Ground state of 18 particles with the inverse-cube repulsion 1/r³ on a sphere under gravity

18 identical classical particles lie on the sphere ρ² + z² = 1, each with the energy U = 10(1 + z) (ρ is the distance from the z axis). Each of the 153 pairs adds v = 1/r³, with r the straight-line distance. Enclose the lowest energy E₀ over all configurations.

Bounds are rounded outwards (lower ones down, upper ones up). Gaps come from the printed bounds.

The tangent in r² at r = 1.46 gives v ≥ 0.8033 − 0.22612r² (rounded outwards). All points lie in a ball of squared radius 1, so Σ_pairs r² ≤ 324, while U ≥ 0, and E₀ ≥ 49.

The best of 600 numerical descents (point group C2), with its particles grouped by place on the meridian, and with distances and energies from the unrounded positions:
particles | ρ | z | azimuths φ (°) | nearest r | ΣU | Σv within
2 | 0.76 | 0.65 | 168 348 | 0.85 | 33.00 | 0.28
2 | 0.924 | 0.381 | 99 279 | 0.828 | 27.62 | 0.16
2 | 0.988 | 0.155 | 49 229 | 0.778 | 23.11 | 0.13
4 | 0.97 to 0.99 | −0.22 to −0.15 | 0 134 180 314 | 0.74 | 32.52 | 4.91
4 | 0.81 to 0.88 | −0.58 to −0.47 | 38 89 218 269 | 0.69 to 0.73 | 19.05 | 5.61
2 | 0.623 | −0.782 | 158 338 | 0.68 | 4.35 | 0.52
2 | 0.345 | −0.938 | 78 258 | 0.68 | 1.23 | 3.04
Pairs between rows add 105.42. The total, verified and rounded up, gives E₀ ≤ 261.0.

Let K(x, x′) = Σ_m K_m(s, s′) cos m(φ − φ′), s being the place on the meridian. If each K_m is a positive semidefinite form in a few functions of s, then Σ_ij K, with i = j included, is a sum of squares. Subtracting it and sharing the one-body terms among the pairs gives E₀ ≥ 153 min [v − 2K(x, x′) + W(x) + W(x′)] with W = [U − K(x, x)]/17. With functions adapted to the trial configuration above, a semidefinite program picks K at sampled positions, and the minimum is then bounded rigorously on small cells that cover all positions. Its dual, the relaxed optimum, is a pair distribution that no configuration need have. The table gives its (uncertified) particle count and mean z in zones cut midway between the rows above, omitting zones with under 0.01 and merging neighbours whose means nearly coincide. Gaps are relative to 18a|v′(a)| = 134, with a = 0.739 the median nearest distance.
functions for m = 0, 1, … | relaxed optimum | lower bound | gap | seconds
5 2 1 | 0.29 at 0.71, 1.34 at 0.36, 1.88 at 0.14, 1.61 at −0.21, 7.04 at −0.56, 4.55 at −0.8, 1.29 at −0.92 | 200.1 | 45% | 6.3
6 3 2 2 1 | 1.67 at 0.61, 0.49 at 0.33, 0.73 at 0.08, 5.75 at −0.08, 0.27 at −0.54, 8.98 at −0.77, 0.11 at −0.95 | 230.0 | 23% | 6.8
8 5 4 3 3 2 1 | 1.87 at 0.64, 1.57 at 0.4, 2.3 at 0.08, 3.76 at −0.21, 3 at −0.46, 4.32 at −0.79, 1.18 at −0.95 | 253.8 | 5.4% | 7.2
11 8 7 6 5 4 3 2 2 | 4.21 at 0.51, 1.46 at 0.1, 5.17 at −0.21, 2.15 at −0.53, 3.82 at −0.77, 1.19 at −0.97 | 259.2 | 1.3% | 9.8
13 12 10 9 8 7 6 5 5 4 3 2 1 | 2.29 at 0.6, 1.59 at 0.42, 2.07 at 0.13, 4.37 at −0.2, 3.21 at −0.53, 2.92 at −0.77, 1.55 at −0.95 | 259.4 | 1.2% | 16

A harmonic costs nothing on a thin ring where its own sum vanishes. On the trial's first row of 4, the unrounded angles give Σ_ij cos m(φ − φ′) = 0, 7.66, 0, 0.03, 0, 9.01, 0, 15.89, 0, 6.32, 0, 0.26 for m = 1 to 12. Of the best kernel's gap of 1.6 (with shares from unrounded values), 35% is the trial's Σ_ij K, led by m = 2 (15%), m = 4 (11%) and m = 6 (4%). Passing from sampled positions to whole cells loses 16%, and the rest is pairs above the minimum.

The number n of particles with z > cos(5π/8) ≈ −0.383 is 10 in the trial and 10.77 in the best kernel's relaxed optimum. Adding up the table's zones by their means would give 10.32, but the cut runs through a zone. Once n is fixed, pairs with two, one or no particles there can have separate minima. For n = 10 a new kernel gives 45 × 1.6954 + 80 × 1.6951 + 28 × 1.695 ≥ 259.3. One more kernel is made for n = 0 to 9 together and one for n = 11 to 18 together (27 s in all), and each n takes the best bound from any kernel, the earlier ones included:
n | E, at least
0 to 3 | 259.5
4 to 18 | 259.4
No value of n is ruled out. In all, 259.4 ≤ E₀ ≤ 261.0, a gap of 1.2% against the tangent's 158%.